Closed walks for free fermions on a tree of nine sites

Each site has one fermion mode, and the number of particles is free. Enclose the lowest eigenvalue E₀ of
  (a) H = (−2c₁†c₂ − c₂†c₃ − 2c₃†c₄ − 2c₃†c₅ − 2c₅†c₆ − 2c₆†c₇ − c₆†c₈ − 2c₈†c₉ + h.c.)
  (b) H = (−c₁†c₂ − c₂†c₃ − c₃†c₄ − c₃†c₅ − c₅†c₆ − c₆†c₇ − c₆†c₈ − c₈†c₉ + h.c.) − c₁†c₁ − c₂†c₂ + c₃†c₃ − c₄†c₄ − c₅†c₅ + c₆†c₆ − c₇†c₇ − c₈†c₈ − c₉†c₉
  (c) H = (c₁†c₂ + c₂†c₃ − c₃†c₄ − c₃†c₅ − c₅†c₆ − c₆†c₇ + c₆†c₈ + c₈†c₉ + h.c.) + 2c₁†c₁ + c₃†c₃ + c₄†c₄ + 2c₅†c₅ + c₆†c₆ + c₇†c₇ + 2c₉†c₉

Bounds, including intermediate ones, are rounded outwards (lower ones down, upper ones up). Percentages come from the rounded numbers as printed.

(a) Let T be the one-particle matrix. Filling its negative levels gives E₀ = (tr T − S)/2, with S = tr |T|. S is bounded through the traces of powers of T, which are sums over closed walks. Here tr T = 0. Applied to each site's unit vector, T, T² and T³ give
  site 1 (and 9, in another order): (0, −2, 0, 0, 0, 0, 0, 0, 0), (4, 0, 2, 0, 0, 0, 0, 0, 0), (0, −10, 0, −4, −4, 0, 0, 0, 0)
  site 2 (and 8): (−2, 0, −1, 0, 0, 0, 0, 0, 0), (0, 5, 0, 2, 2, 0, 0, 0, 0), (−10, 0, −13, 0, 0, −4, 0, 0, 0)
  site 3 (and 6): (0, −1, 0, −2, −2, 0, 0, 0, 0), (2, 0, 9, 0, 0, 4, 0, 0, 0), (0, −13, 0, −18, −26, 0, −8, −4, 0)
  site 4 (and 7): (0, 0, −2, 0, 0, 0, 0, 0, 0), (0, 2, 0, 4, 4, 0, 0, 0, 0), (−4, 0, −18, 0, 0, −8, 0, 0, 0)
  site 5: (0, 0, −2, 0, 0, −2, 0, 0, 0), (0, 2, 0, 4, 8, 0, 4, 2, 0), (−4, 0, −26, 0, 0, −26, 0, 0, −4)
Their squared norms add up to tr T² = 2·4 + 2·5 + 2·9 + 2·4 + 8 = 52, tr T⁴ = 2·20 + 2·33 + 2·101 + 2·36 + 104 = 484 and tr T⁶ = 2·132 + 2·285 + 2·1249 + 2·404 + 1384 = 5524. By Hölder's inequality, √((tr T²)³/tr T⁴) ≤ S ≤ √(n tr T²) for n sites. That is √(52³/484) ≤ S ≤ √(9·52), or 17.0444 ≤ S ≤ 21.6334.

By the rows' sums of absolute values, every level has a size x between 0 and 5. Sum over the levels a polynomial that is nonnegative there, and whose only odd power is x:
  (x − 2)²(5 − x)(x + 9) = −x⁴ + 57x² − 196x + 180, so S ≤ (−484 + 57·52 + 180·9)/196 = 1025/49 ≤ 20.9184
  (x² − 5x + 5)²(x² + 10x + 30) = x⁶ − 35x⁴ + 575x² − 1250x + 750, so S ≤ (5524 − 35·484 + 575·52 + 750·9)/1250 = 20.1872
  x(x − 3)²(5 − x)(11x² + 121x + 384) = −11x⁶ + 518x⁴ − 9531x² + 17280x, so S ≥ (11·5524 − 518·484 + 9531·52)/17280 = 796/45 ≥ 17.6888
Finally, E₀ = −S/2.

Hence −10.0936 ≤ E₀ ≤ −8.8444, a gap of 14% of the upper bound's depth below the spectrum's mean (at 0). Numerically (uncertified) E₀ ≈ −9.6780, so the upper bound has 67% of the slack.

(b) Here tr T = −5. Applied to each site's unit vector, T, T² and T³ give
  site 1 (and 9): (−1, −1, 0, 0, 0, 0, 0, 0, 0), (2, 2, 1, 0, 0, 0, 0, 0, 0), (−4, −5, −1, −1, −1, 0, 0, 0, 0)
  site 2 (and 8): (−1, −1, −1, 0, 0, 0, 0, 0, 0), (2, 3, 0, 1, 1, 0, 0, 0, 0), (−5, −5, −5, −1, −1, −1, 0, 0, 0)
  site 3 (and 6): (0, −1, 1, −1, −1, 0, 0, 0, 0), (1, 0, 4, 0, 0, 1, 0, 0, 0), (−1, −5, 4, −4, −5, 1, −1, −1, 0)
  site 4 (and 7): (0, 0, −1, −1, 0, 0, 0, 0, 0), (0, 1, 0, 2, 1, 0, 0, 0, 0), (−1, −1, −4, −2, −1, −1, 0, 0, 0)
  site 5: (0, 0, −1, 0, −1, −1, 0, 0, 0), (0, 1, 0, 1, 3, 0, 1, 1, 0), (−1, −1, −5, −1, −3, −5, −1, −1, −1)
So tr T² = 2·2 + 2·3 + 2·4 + 2·2 + 3 = 25, tr T⁴ = 2·9 + 2·15 + 2·18 + 2·6 + 13 = 109 and tr T⁶ = 2·44 + 2·78 + 2·86 + 2·24 + 65 = 529. By Hölder's inequality, √(25³/109) ≤ S ≤ √(9·25), or 11.9728 ≤ S ≤ 15.

Now x ≤ 4:
  (2x − 3)²(4 − x)(x + 7) = −4x⁴ + 139x² − 363x + 252, so S ≤ (−4·109 + 139·25 + 252·9)/363 = 1769/121 ≤ 14.6199
  (x² − 3x + 2)²(x² + 6x + 11) = x⁶ − 12x⁴ + 75x² − 108x + 44, so S ≤ (529 − 12·109 + 75·25 + 44·9)/108 = 373/27 ≤ 13.8149
  x(x − 2)²(4 − x)(x² + 8x + 18) = −x⁶ + 26x⁴ − 232x² + 288x, so S ≥ (529 − 26·109 + 232·25)/288 = 1165/96 ≥ 12.1354
Finally, E₀ = (−5 − S)/2.

Hence −9.4075 ≤ E₀ ≤ −8.5677, a gap of 14% of the upper bound's depth below the spectrum's mean (at −5/2). Numerically E₀ ≈ −9.0338, so the upper bound has 56% of the slack.

(c) Here tr T = 10. Applied to each site's unit vector, T, T² and T³ give
  site 1 (and 9): (2, 1, 0, 0, 0, 0, 0, 0, 0), (5, 2, 1, 0, 0, 0, 0, 0, 0), (12, 6, 3, −1, −1, 0, 0, 0, 0)
  site 2 (and 8): (1, 0, 1, 0, 0, 0, 0, 0, 0), (2, 2, 1, −1, −1, 0, 0, 0, 0), (6, 3, 5, −2, −3, 1, 0, 0, 0)
  site 3 (and 6): (0, 1, 1, −1, −1, 0, 0, 0, 0), (1, 1, 4, −2, −3, 1, 0, 0, 0), (3, 5, 10, −6, −11, 4, −1, 1, 0)
  site 4 (and 7): (0, 0, −1, 1, 0, 0, 0, 0, 0), (0, −1, −2, 2, 1, 0, 0, 0, 0), (−1, −2, −6, 4, 4, −1, 0, 0, 0)
  site 5: (0, 0, −1, 0, 2, −1, 0, 0, 0), (0, −1, −3, 1, 6, −3, 1, −1, 0), (−1, −3, −11, 4, 18, −11, 4, −3, −1)
So tr T² = 2·5 + 2·2 + 2·4 + 2·2 + 6 = 32, tr T⁴ = 2·30 + 2·11 + 2·32 + 2·10 + 58 = 224 and tr T⁶ = 2·191 + 2·84 + 2·309 + 2·74 + 618 = 1934. By Hölder's inequality, √(32³/224) ≤ S ≤ √(9·32), or 12.0948 ≤ S ≤ 16.9706.

Now x ≤ 4:
  (2x − 3)²(4 − x)(x + 7) = −4x⁴ + 139x² − 363x + 252, so S ≤ (−4·224 + 139·32 + 252·9)/363 = 1940/121 ≤ 16.0331
  (x² − 4x + 3)²(x² + 8x + 19) = x⁶ − 23x⁴ + 235x² − 384x + 171, so S ≤ (1934 − 23·224 + 235·32 + 171·9)/384 = 1947/128 ≤ 15.2110
  x(2x − 5)²(4 − x)(36x² + 324x + 845) = −144x⁶ + 4504x⁴ − 56325x² + 84500x, so S ≥ (144·1934 − 4504·224 + 56325·32)/84500 = 2144/169 ≥ 12.6863
Finally, E₀ = (10 − S)/2.

Hence −2.6055 ≤ E₀ ≤ −1.3431, a gap of 20% of the upper bound's depth below the spectrum's mean (at 5). Numerically E₀ ≈ −2.2023, so the upper bound has 68% of the slack.